A band-filling lower bound for the infinite-U Hubbard model on the square lattice of columnar dimers at n = 2/3

Spin-½ electrons move on an infinite two-dimensional lattice with sites A and B in each cell, and the operators c are projected so that no site is doubly occupied. Each cell's bonds, with the far end's cell offset in brackets, are of three types:
  α (dimers): A–B, with t = 1
  β (between dimers): B–A(1,0), with t = 0.3
  γ (between dimers): A–A(0,1), B–B(0,1), with t = 0.3
Each site has four bonds.

  H = −Σ_bonds t T_ij,

with T_ij = Σ_σ (c†_iσ c_jσ + h.c.) and n_i = n_i↑ + n_i↓. There are n = 2/3 electrons per site, or 4/3 per cell, and e is the ground-state energy per site. How well does Pauli's principle for the projected operators bound e?

Bounds are rounded outwards (lower ones down, upper ones up), and a tiny safety margin can shift even round values. Gaps and percentages come from the printed numbers.

All sites are equivalent, so a ground state averaged over lattice symmetries and spin rotations has ⟨n_iσ⟩ = 1/3. The projected operators obey {c_iσ, c†_jσ} = δ_ij (1 − n_i,−σ), so a level ε of the hopping matrix holds at most 2/3 of an electron of each spin. For any μ,
  e ≥ (2/3)μ + 2 avg f(ε), with f = min(0, τ) and τ = (2/3)(ε − μ),
where avg is the mean over the levels.

At wave vector k the levels solve ε² + (1.2 cos k₂)ε − 0.91 − 0.6 cos k₁ + 0.18 cos 2k₂ = 0. Let w sum the products of t over the walks of j steps from A to each site. By j:
    1: 1 on B; 0.3 on B(−1,0), A(0,−1), A(0,1). Σw² = 1.27.
    2: 1.27 on A; 0.6 on B(0,−1), B(0,1); 0.3 on A(−1,0), A(1,0); 0.18 on B(−1,−1), B(−1,1); 0.09 on A(0,−2), A(0,2). Σw² = 2.5939.
    3: 1.72 on B; 1.062 on A(0,−1), A(0,1); 0.789 on B(−1,0); 0.3 on B(1,0); 0.27 on A(−1,−1), A(−1,1), B(0,−2), B(0,2), A(1,−1), A(1,1); 0.09 on B(−2,0); 0.081 on B(−1,−2), B(−1,2); 0.027 on A(0,−3), A(0,3). Σw² = 6.386689.
    4: 2.5939 on A; 1.74 on B(0,−1), B(0,1); 0.978 on A(−1,0), A(1,0); 0.8496 on B(−1,−1), B(−1,1); 0.621 on A(0,−2), A(0,2); 0.36 on B(1,−1), B(1,1); 0.162 on 4 sites; 0.108 on 4 sites; 0.09 on A(−2,0), A(2,0); 0.0324 on B(−1,−3), B(−1,3); 0.0081 on A(0,−4), A(0,4). Σw² ≈ 17.341.
    5: 3.9313 on B; 2.95935 on A(0,−1), A(0,1); 2.26593 on B(−1,0); 1.224 on 6 sites; 1.221 on B(1,0); 0.6129 on B(−1,−2), B(−1,2); 0.4482 on B(−2,0); 0.30645 on A(0,−3), A(0,3); 0.27 on B(1,−2), B(1,2); 0.135 on 4 sites; 0.09 on B(2,0); 0.081 on 6 sites; 0.0405 on B(0,−4), B(0,4); 0.027 on B(−3,0); 0.01215 on B(−1,−4), B(−1,4); 0.00243 on A(0,−5), A(0,5). Σw² ≈ 49.995.
The moment M_j = avg ε^j is (−1)^j w at the start, and M_2j = Σw². So M_2 = 1.27, M_4 = 2.5939, M_6 = 6.386689 and M_8 ≈ 17.341, and odd ones vanish. Numbers marked ≈ are rounded from exact fractions, which the later steps use.

A site's |t| add up to 1.9, so x = ε/1.9 lies in [−1, 1], and any polynomial p(x) ≤ f there gives a bound. It suffices that p ≤ 0 and p ≤ τ, which exact root isolation confirms. The mean of x^j is M_j/1.9^j, shown rounded where it is long.
  μ = 0: τ = (2/3)ε, p = −0.534x² + 0.633x − 0.188, and 0 + 2(−0.188 − 0.534 × 127/361) gives e ≥ −0.7518.
  μ = 0: τ = (2/3)ε, p = 0.295x⁴ − 0.791x² + 0.633x − 0.138, and 0 + 2(−0.138 − 0.791 × 127/361 + 0.295 × 0.19904) gives e ≥ −0.7152.
  μ = 0: τ = (2/3)ε, p = −0.507x⁶ + 1.053x⁴ − 1.099x² + 0.633x − 0.104, and 0 + 2(−0.104 − 1.099 × 127/361 + 1.053 × 0.19904 − 0.507 × 0.13575) gives e ≥ −0.6998.
For the last, with each entry rounded from its exact value:
ε | τ | f | p
−1.9 | −1.267 | −1.267 | −1.290
−1.425 | −0.950 | −0.950 | −0.954
−0.95 | −0.633 | −0.633 | −0.637
−0.475 | −0.317 | −0.317 | −0.327
0 | 0 | 0 | −0.104
0.475 | 0.317 | 0 | −0.010
0.95 | 0.633 | 0 | −0.004
1.425 | 0.950 | 0 | −0.004
1.9 | 1.267 | 0 | −0.024

Upper bounds come from trial states. Uncorrelated sites, filled at random, have energy 0. A Fermi sea with one fixed spin direction on each site (a net spin of 0.33 per site) gives e ≤ −0.4304. Separate strips holding 5/6 of the bonds, in matrix-product states of bond dimension 50, give e ≤ −0.4208. A gap is the distance from a lower bound to −0.4304, relative to the energy 0.4304 gained over the uncorrelated sites.

Higher degrees use longer walks:
highest degree allowed | μ | lower bound | gap | seconds
2 | 0 | −0.7518 | 75% | <0.1
4 | 0 | −0.7152 | 66% | <0.1
6 | 0 | −0.6998 | 63% | <0.1
8 | 0 | −0.6910 | 61% | <0.1
12 | 0 | −0.6859 | 59% | 0.1
16 | 0 | −0.6839 | 59% | 0.2
24 | 0 | −0.6825 | 59% | 0.3

Without the projection, the degree-24 bound on the free band is −0.8656, a gap of 101%. The table's last row closes 42% of that.

Anderson's bound instead spreads one cell of H − μN over equivalent terms of an operator h on the sites A00 B00 A01 B01 B02 A11, numbered from 1, and takes its lowest level over all particle numbers. Sites are named by position, so B10 is site B of cell (1,0). The best weights, at μ = 0.89, round to
  h = −0.32 T_12 − 0.68 T_34 − 0.3 T_46 − 0.16 T_13 − 0.31 T_24 − 0.13 T_45 − 0.29 n_1 − 0.31 n_2 − 0.39 n_3 − 0.73 n_4 − 0.06 n_6.
With 0, 1, 2, … electrons the lowest levels are about 0.00, −1.40, −2.05, −2.184, −2.198, −2.173, −1.78. The proved minimum gives e ≥ [−2.1985 + 0.89 × 4/3]/2 ≥ −0.5060. A separate certificate, not shown, has less rounded coefficients, and its own minimum over all particle numbers gives −0.5050.
Below, n varies, and new upper bounds are from mean-field states.
n | no projection | degree 24 | cluster | upper bound
1/8 | −0.2213 | −0.2202 | −0.2376 | −0.2044
1/4 | −0.4111 | −0.4031 | −0.4300 | −0.3571
1/2 | −0.7177 | −0.6492 | −0.5956 | −0.5113
2/3 | −0.8656 | −0.6825 | −0.5050 | −0.4304
3/4 | −0.9241 | −0.5966 | −0.4188 | −0.3571
7/8 | −0.9917 | −0.3701 | −0.2376 | −0.2044
The cluster beats the degree-24 bound at n = 1/2, 2/3, 3/4 and 7/8.

Result: −0.5050 ≤ e ≤ −0.4304, a gap of 17%. The lower bound comes from the separate certificate for the cluster.